Weighted Anderson clusters for the spin-(½, 1, 1) Heisenberg comb with two-spin teeth

Each cell n ∈ ℤ has spins aₙ, bₙ and cₙ of lengths ½, 1 and 1 (ħ = 1), and

H = Σₙ [aₙ·aₙ₊₁ + 0.5 aₙ·bₙ + bₙ·cₙ].

Bound the ground-state energy per cell, e, by sharing each coupling among its copies in a finite cluster, equally and then optimally.

Gaps and percentage ranges come from the printed, rounded bounds, and the ranges are rounded outwards (lower ends down, upper ends up).

If the translates of K add up to H, then e is at least K's lowest level. All bounds are verified and rounded outwards. On the consecutive sites a₁, b₁, c₁, a₂ (written a₁…a₂), equal shares give

K = a₁·a₂ + (1/2) a₁·b₁ + b₁·c₁.

For total spin 0, with a₁ + b₁ of length ½ or 3/2, the matrix is [[−23/12, 2√2/3], [2√2/3, −11/6]]. The sectors of K begin at −(15 + √57)/8 ≈ −2.819 for total spin 0 (2 multiplets), −2.051 for 1 (4), −0.701 for 2 (3) and 1.5 for 3 (1). So e ≥ −2.819.

On a₁…a₃, equal shares give

K = (1/2) (a₁·a₂ + a₂·a₃ + b₁·c₁ + b₂·c₂) + (1/4) (a₁·b₁ + a₂·b₂).

The lowest sectors of K begin at −2.582 for total spin ½ (30 multiplets), −2.156 for 3/2 (42), −1.576 for 5/2 (34) and −0.742 for 7/2 (18). So e ≥ −2.582.

The lowest multiplet has ⟨a₁·a₂⟩ = −0.42 and ⟨a₂·a₃⟩ = −0.52; ⟨a₁·b₁⟩ = −0.41 and ⟨a₂·b₂⟩ = −0.26; ⟨b₁·c₁⟩ = −1.91 and ⟨b₂·c₂⟩ = −1.96. To first order, moving part of a positive coupling to a copy with a higher mean raises the level. Optimizing and rounding gives

K = 0.52 a₁·a₂ + 0.48 a₂·a₃ + 0.2 a₁·b₁ + 0.3 a₂·b₂ + 0.52 b₁·c₁ + 0.48 b₂·c₂.

The lowest sectors of K begin at −2.57701 for total spin ½, −2.180 for 3/2, −1.601 for 5/2 and −0.777 for 7/2. So e ≥ −2.578. This cluster's −2.577 in the table below uses the shares before rounding.

Matrix-product states of bond dimension χ give e ≤ −2.123 (χ = 2), −2.393 (χ = 4), −2.503 (χ = 8), −2.513 (χ = 16) and −2.514 (χ = 48). For 9 of the 16 clusters tried, picked by their results, the table has the lower bound with equal shares, that level's total spin, and the bound with optimized shares. A gap is the distance to −2.514 as a fraction of |e| ≈ 2.514.

cluster | spins | states | equal shares | total spin | gap | optimized | gap | time
a₁…a₂ | 4 | 36 | −2.819 | 0 | 12% | −2.819 | 12% | 0.01 s
a₁…b₂ | 5 | 108 | −2.802 | 1 | 11% | −2.796 | 11% | 0.01 s
a₁…c₂ | 6 | 324 | −2.796 | 0 | 11% | −2.796 | 11% | 0.01 s
a₁…a₃ | 7 | 648 | −2.582 | ½ | 2.7% | −2.577 | 2.5% | 0.03 s
a₁…b₃ | 8 | 1944 | −2.660 | ½ | 5.8% | −2.577 | 2.5% | 0.06 s
c₁…a₄ | 8 | 1944 | −2.582 | degenerate | 2.7% | −2.577 | 2.5% | 0.06 s
b₁…c₃ | 8 | 2916 | −2.803 | 0 | 11% | −2.796 | 11% | 0.05 s
a₁…c₃ | 9 | 5832 | −2.577 | ½ | 2.5% | −2.573 | 2.3% | 0.1 s
a₁…a₄ | 10 | 11664 | −2.608 | 0 | 3.7% | −2.570 | 2.2% | 0.3 s

So −2.570 ≤ e ≤ −2.514. The lower bound comes from the row a₁…a₄, whose shares are listed below. The cluster b₁…c₃, which cuts a₁·a₂, a₁·b₁ on the left and a₃·a₄ on the right, leaves an optimized gap of 0.282, which is 4.5 times the 0.063 of c₁…a₄, which cuts a₁·a₂, b₁·c₁ on the left and a₄·a₅, a₄·b₄ on the right. On a₁…a₃ optimizing gains 0.005. With the rest kept equal, reweighting aₙ·aₙ₊₁ and bₙ·cₙ alone recovers 94% of the unrounded gain; aₙ·bₙ alone, 86% (separate gains need not add up).

On a₁…a₄, the rounded shares below, listed from left to right, prove e ≥ −2.570. At the optimum, some state of the lowest level gives all copies of a term one mean. The means are uncertified.

term | copies' means at equal shares | new shares | common mean at the optimum | trial state
aₙ·aₙ₊₁ | −0.62, −0.24, −0.65 | 0.33, 0.5, 0.17 | −0.468 | −0.411
aₙ·bₙ | −0.32, −0.28, −0.27 | 0.08, 0.22, 0.2 | −0.289 | −0.295
bₙ·cₙ | −1.95, −1.96, −1.97 | 0.18, 0.4, 0.42 | −1.957 | −1.956

The classical energy is −1.5, so fluctuations deepen it by 67.6 to 71.4%. Linear spin-wave theory gives −2.3491, above [−2.570, −2.514].

With coupling J on aₙ·aₙ₊₁ and bₙ·cₙ, the cluster a₁…a₃ has these rounded best shares. The upper bounds use χ ≤ 16.

J | equal-share bound | shares of aₙ·aₙ₊₁ | aₙ·bₙ | bₙ·cₙ | e ≥ | e ≤
0.25 | −0.903 | 0.2, 0.05 | 0.2, 0.3 | 0.1, 0.15 | −0.893 | −0.878
0.5 | −1.415 | 0.3, 0.2 | 0.2, 0.3 | 0.25, 0.25 | −1.405 | −1.369
1.5 | −3.804 | 0.75, 0.75 | 0.2, 0.3 | 0.75, 0.75 | −3.801 | −3.709
2 | −5.040 | 1, 1 | 0.2, 0.3 | 1, 1 | −5.038 | −4.918